Bound states of a network with seven attractive vertices and three leads

The wires are BC, DG, GH, IJ of length 1; AB, BD, BE, CF, GI, HK, IK of length 2. Half-infinite leads start at D, G and H. A continuous ψ has the energy ∫ψ′² + Σαψ(vertex)², with α = −1 at A, C, D, E, H, J and K; α = 0 at B, G and I; α = 2 at F. Count the levels λ = −κ² below the continuum, and bound them.

Bounds on λ and κ are rounded outwards (lower ones down, upper ones up), and for the supersolution κ coth κℓ is rounded down and κ/sinh κℓ up. Percentages and factors come from the printed bounds, and are rounded up.

For given vertex values, named after the vertices, the least energy is approached with ψ linear on the wires and nearly constant on the leads:

−A²/2 + 5B²/2 + C²/2 + D²/2 − E²/2 + 5F²/2 + 5G²/2 + H²/2 + 2I² − AB − 2BC − BD − BE − CF − 2DG − 2GH − GI − HK − 2IJ − IK
= −(1/2)(A + B)² − (1/2)(E + B)² + (5/2)(F − C/5)² + (2/5)(C − 5B/2)² + (B − D/2)² + (1/4)(D − 4G)² − (3/2)(G + 2H/3 + I/3)² + (7/6)(H + 2I/7 − 3K/7)² − (3/14)(K + 5I/3)² + (8/3)(I − 3J/8)² − (3/8)J².

With five negative squares, there are exactly five negative levels.

Cutting every wire at its midpoint lowers all levels, and forcing ψ = 0 at a vertex's neighbours raises the lowest. Either way, each attractive vertex is left at the centre of a star, whose κ solves one equation.

vertex | cut star | pinned star
A, E | κ[tanh(κ)] = 1, κ ≤ 1.2 | κ[coth(2κ)] = 1, κ ≥ 0.957
C | κ[tanh(κ/2) + tanh(κ)] = 1, κ ≤ 0.888 | unbound: Σ1/ℓ = 3/2 ≥ 1
D, H | κ[1 + tanh(κ/2) + tanh(κ)] = 1, κ ≤ 0.562 | unbound: Σ1/ℓ = 3/2 ≥ 1
J | κ[tanh(κ/2)] = 1, κ ≤ 1.544 | unbound: Σ1/ℓ = 1 ≥ 1
K | κ[2 tanh(κ)] = 1, κ ≤ 0.772 | unbound: Σ1/ℓ = 1 ≥ 1

So −2.39 ≤ λ₁ ≤ −0.915.

For given vertex values, the least energy plus κ²∫ψ² is a quadratic form. Its matrix Q has the diagonal α + κ×(leads) + Σκ coth κℓ and the off-diagonals −κ/sinh κℓ. At κ = 1.01, (κ coth κℓ, κ/sinh κℓ) is (1.318, 0.849) for ℓ = 1; (1.046, 0.273) for ℓ = 2. Rounded down and applied to (20, 3, 3, 1, 18, 1, 1, 1, 1, 3, 1), Q gives

A: 0.046×20 − 0.273×3 = 0.101
B: 4.456×3 − 0.273×(20 + 1 + 18) − 0.849×3 = 0.174
C: 1.364×3 − 0.849×3 − 0.273×1 = 1.272
D: 2.374×1 − 0.273×3 − 0.849×1 = 0.706
E: 0.046×18 − 0.273×3 = 0.009
F: 3.046×1 − 0.273×3 = 2.227
G: 4.692×1 − 0.849×(1 + 1) − 0.273×1 = 2.721
H: 2.374×1 − 0.849×1 − 0.273×1 = 1.252
I: 3.410×1 − 0.273×(1 + 1) − 0.849×3 = 0.317
J: 0.318×3 − 0.849×1 = 0.105
K: 1.092×1 − 0.273×(1 + 1) = 0.546

Such a positive vector with no negative row (a supersolution) makes Q positive semidefinite, so λ₁ ≥ −1.0201. In general Q has one negative pivot for each level below −κ². Take the pivots from A to K.

At κ = 1.003 they are 0.040, 2.55, 1.07, 2.32, 0.0018, 2.65, 4.24, 2.19, 3.38, 0.101, 0.972, and at 1.002 the negative one is E's −0.00017, so −1.0061 ≤ λ₁ ≤ −1.0040.
At κ = 0.958 they are 0.00043, −188, 1.29, 2.25, 0.00087, 2.94, 4.21, 2.07, 3.27, 0.061, 0.834, and at 0.957 the negative ones are A's −0.00044 and E's −0.00087, so −0.9178 ≤ λ₂ ≤ −0.9158.
At κ = 0.899 they are −0.050, 5.97, 1.08, 2.09, −0.068, 2.87, 3.99, 1.91, 3.13, 0.010, 0.041, and at 0.898 the negative ones are A's −0.051, E's −0.069 and K's −0.037, so −0.8083 ≤ λ₃ ≤ −0.8064.
At κ = 0.441 they are −0.377, 3.45, 0.416, 1.04, −0.478, 2.18, 2.30, 0.720, 2.18, −0.366, 0.0019, and at 0.44 the negative ones are A's −0.38, E's −0.48, J's −0.37 and K's −0.00049, so −0.19449 ≤ λ₄ ≤ −0.19360.
At κ = 0.0937 they are −0.494, 3.02, 0.179, 0.370, −0.874, 1.19, −0.049, 21.1, 2.16, −0.459, 0.00015, and at 0.0936 the negative ones are A's −0.49, E's −0.87, G's −0.050, J's −0.46 and K's −0.00018, so −0.008780 ≤ λ₅ ≤ −0.008760.

Against those upper bounds, κ² of the deepest cut stars overstates the binding energies by at most a factor of 2.4, 58%, 79%, a factor of 4.1 and a factor of 69, and the supersolution, with κ set just above the numerical ground state's, overstates the first by at most 1.7%.

With R the inverse of the zero-energy form's matrix, changing one α by −1/Rᵥᵥ makes that form singular, and a level passes through zero.

vertex | α | Rᵥᵥ | the count becomes
A | −1 | −8/3 | 4 for α ≥ −5/8 ≈ −0.625
B | 0 | −2/3 | 4 for α ≥ 3/2
C | −1 | −5/3 | 4 for α ≥ −2/5
D | −1 | −20/3 | 4 for α ≥ −17/20 ≈ −0.850
E | −1 | −8/3 | 4 for α ≥ −5/8 ≈ −0.625
F | 2 | 1/3 | 6 for α < −1
G | 0 | −2/3 | 4 for α ≥ 3/2
H | −1 | 0 | 5 for every α
I | 0 | 0 | 5 for every α
J | −1 | −8/3 | 4 for α ≥ −5/8 ≈ −0.625
K | −1 | −14/3 | 4 for α ≥ −11/14 ≈ −0.786